A strict-correlation bound on the ground state of six electrons hopping on 8 sites of a square lattice

A finite lattice model has six spin-½ electrons, at most two per site. The sites are A (2,0), B (0,1), C (1,1), D (2,1), E (2,2), F (3,2), G (1,3), H (2,3):

      A
  B C D
      E F
    G H

The Coulomb pair energy 36/r is rounded to w = 36, 25, 18, 16, 13, 12, 11 at squared distances r² = 1, 2, 4, 5, 8, 9, 10. A pair on one site has w = 110. A trap 11r² around E gives the rounded site energies v = A 44, B 55, C 22, D 11, E 0, F 11, G 22, H 11. With n_i counting the particles on site i, the Hamiltonian is Ĥ = T + Σ v_i n_i + W, where W is the total repulsion and T hops with amplitude −t = −15 along the bonds AD, BC, CD, DE, EF, EH, GH. E₀ is its lowest eigenvalue.

Bounds are rounded outwards (lower ones down, upper ones up). Gaps come from the printed numbers.

The pair energies are
    A   B   C   D   E   F   G   H
A 110  16  25  36  18  16  11  12
B     110  36  18  16  11  16  13
C         110  36  25  16  18  16
D             110  36  25  16  18
E                 110  36  25  36
F                     110  16  25
G                         110  36
H                             110

Upper bounds. Without hopping, the best configuration (list of occupied sites) is ABDFGH, with repulsion 285 and site energy 154, so E₀ ≤ 439. A trial vector from diagonalizing 3136 states of least |S_z| gives E₀ ≤ 373.70, with ⟨n⟩ = A 0.80, B 0.65, C 0.55, D 0.73, E 0.49, F 0.93, G 0.94, H 0.89 (rounding makes them total 5.98). Gaps are relative to the 65.30 that hopping gains.

Lower bounds. For any potential u, Ĥ = (T + Σ (v_i + u_i) n_i) + (W − Σ u_i n_i). The first part describes free fermions, and is at least the sum of its lowest filled levels, which are rounded down here. The second is classical, and is at least its minimum over the 784 configurations.
1. Take u = 0. The filled levels sum to −2·23.15 − 2·2.08 + 2·5.07 = −40.32. The classical minimum is 283, at ABCFGH. So E₀ ≥ 242.68 (gap 201%).
2. Take u = −v, which leaves bare hopping. The filled levels sum to −2·31.43 − 2·20.34 − 2·11.07 = −125.68. The classical minimum is 285 + 154 = 439, at ABDFGH. So E₀ ≥ 313.32 (gap 92%).
3. Take the mean field of the trial occupations, Σ_{j≠i} w_ij ⟨n_j⟩ + 55⟨n_i⟩, rounded and shifted: u = (13, 0, 32, 46, 55, 27, 26, 38). The filled levels sum to 2·20.60 + 2·32.01 + 2·35.35 = 175.92. The classical minimum is 285 − 150 = 135, at ABDFGH. So E₀ ≥ 310.92 (gap 96%).
4. Maximize over u, which is Kohn–Sham theory with the strictly correlated functional, and round: u = (6, 0, 37, 55, 64, 39, 26, 38). The filled levels sum to 2·26.14 + 2·34.21 + 2·42.10 = 204.90. The classical minimum is 285 − 164 = 121, at ABDFGH (tied with ACDFGH, ACEFGH, BCDFGH, BDEFGH and CDEFGH). So E₀ ≥ 325.90 (gap 73%).

Before u is rounded, mixtures of the free ground states and of the classical minima share one density, A 0.42, B 0.56, C 0.74, D 0.59, E 0.69, F 1.00, G 1.00, H 1.00 (uncertified). The determinant of the filled levels is itself a trial state, with energy at most 424.9. The gap of 47.80 has two sources: the trial vector lies 26.01 above step 4's sum of levels and 21.79 above its classical minimum. Eight of the vector's likeliest configurations are
configuration | repulsion W | Σu | W − Σu above its minimum | probability
ABDFGH | 285 | 164 | 0 | 0.169
ACDFGH | 322 | 201 | 0 | 0.114
ACEFGH | 331 | 210 | 0 | 0.068
ABEFGH | 303 | 173 | 9 | 0.062
ABCFGH | 283 | 146 | 16 | 0.057
ABDEFG | 312 | 190 | 1 | 0.040
BCDFGH | 316 | 195 | 0 | 0.039
BDEFGH | 343 | 222 | 0 | 0.034

Changing the hopping, with u optimized anew and each gap relative to that hopping's gain:
t | E₀ ≥, with u = 0 | E₀ ≥, best u | E₀ ≤ | gap
1 | 326.1 | 432.57 | 438.28 | 793%
2 | 323.7 | 425.28 | 436.24 | 397%
8 | 292.2 | 381.11 | 413.00 | 123%
15 | 242.6 | 325.90 | 373.70 | 73%
20 | 204.8 | 285.55 | 341.15 | 57%
80 | −279.9 | −207.01 | −127.08 | 14%